Ranking 3 shapes of H₆⁵⁺

Shape I: Sites 1–6 are fixed at (0,1,2), (1,0,0), (1,1,1), (2,2,1), (2,3,0) and (3,2,2), in units of 1.8/√2.
Shape II: Sites 1–6 are fixed at (0,1,1), (1,0,1), (2,0,0), (2,1,1), (3,0,1) and (4,1,1), in units of 1.8/√2.
Shape III: Sites 1–6 are fixed at (0,0,0), (0,1,1), (1,0,1), (1,1,2), (1,2,1) and (2,2,2), in units of 1.8/√2.
Each site holds a proton. An electron in ℝ³ has H = −½Δ − Σ Zᵢ/rᵢ in atomic units, Zᵢ being the 6 charges and rᵢ its distances to them. How do I, II and III rank by the ground energy E, and by E + U with the nuclear repulsion U?

Bounds are rounded outwards (lower ones down, upper ones up). Differences and the percentage come from the printed bounds.

First, each one's point group, its repulsion, and the upper bound from an atomic orbital exp(−Zᵢrᵢ) on the best site:
I (D₂): U = 5/1.8 + 6/√9.72 + 2/√16.2 + 2/√19.44 is in [5.6527, 5.6528]. Site 3 feels the potential 3/1.8 + 2/3.12 ≈ 2.31, and gives E ≤ −2.67.
II (Cs): U = 7/1.8 + 3/√6.48 + 2/√9.72 + 2/√16.2 + 1/√25.92 is in [6.4022, 6.4023]. Site 4 feels the potential 3/1.8 + 2/2.55 ≈ 2.45, and gives E ≤ −2.80.
III (C₂): U = 9/1.8 + 1/√6.48 + 4/√9.72 + 1/√19.44 is in [6.9026, 6.9027]. Site 2 feels the potential 4/1.8 + 1/3.12 ≈ 2.54, and gives E ≤ −2.87.

By Lieb's monotonicity theorem, E can't fall if none of the 15 distances shrinks.
E(III) ≤ E(I): sending III's sites 1–6 to I's 1, 2, 3, 4, 6, 5 stretches R₁₂ from 1.8 to 3.12, R₁₅ from 3.12 to 4.02, R₂₄ from 1.8 to 3.12, R₂₅ from 1.8 to 4.41, R₂₆ from 3.12 to 4.02, R₃₅ from 2.55 to 3.12 and 1 more.

Write E = −k²/2. Relative to −½Δ + k²/2, each k/rᵢ has the eigenvalue 1/n on the nth shell of Sturmians (hydrogen orbitals with exponent k) about its site. Raising these to 1/(N+1) past shell N can only strengthen the attraction, and dropping them only weaken it, so finite matrices enclose E (Birman–Schwinger). The table has these enclosures, and how many of the 3 pairs they order.
N | I | II | III | by E | by E+U | time
2 | [−3.78, −1.73] | [−3.89, −2.07] | [−3.94, −2.20] | 0 | 0 | 70 ms
4 | [−2.96, −2.61] | [−3.25, −2.93] | [−3.38, −3.15] | 1 | 3 | 90 ms
6 | [−2.900, −2.843] | [−3.198, −3.148] | [−3.344, −3.306] | 3 | 3 | 0.2 s
8 | [−2.890, −2.868] | [−3.190, −3.172] | [−3.337, −3.321] | 3 | 3 | 0.6 s
10 | [−2.886, −2.875] | [−3.1866, −3.1775] | [−3.3338, −3.3262] | 3 | 3 | 2.0 s

With the best bounds above, the differences in E are II − III in [0.139, 0.157] and I − II in [0.291, 0.312]. So III < II < I. The widest enclosure is 2.5% of the least difference between III and I, 0.4402. The differences in E + U are II − I in [0.437, 0.459] and III − II in [0.344, 0.361]. So I < II < III.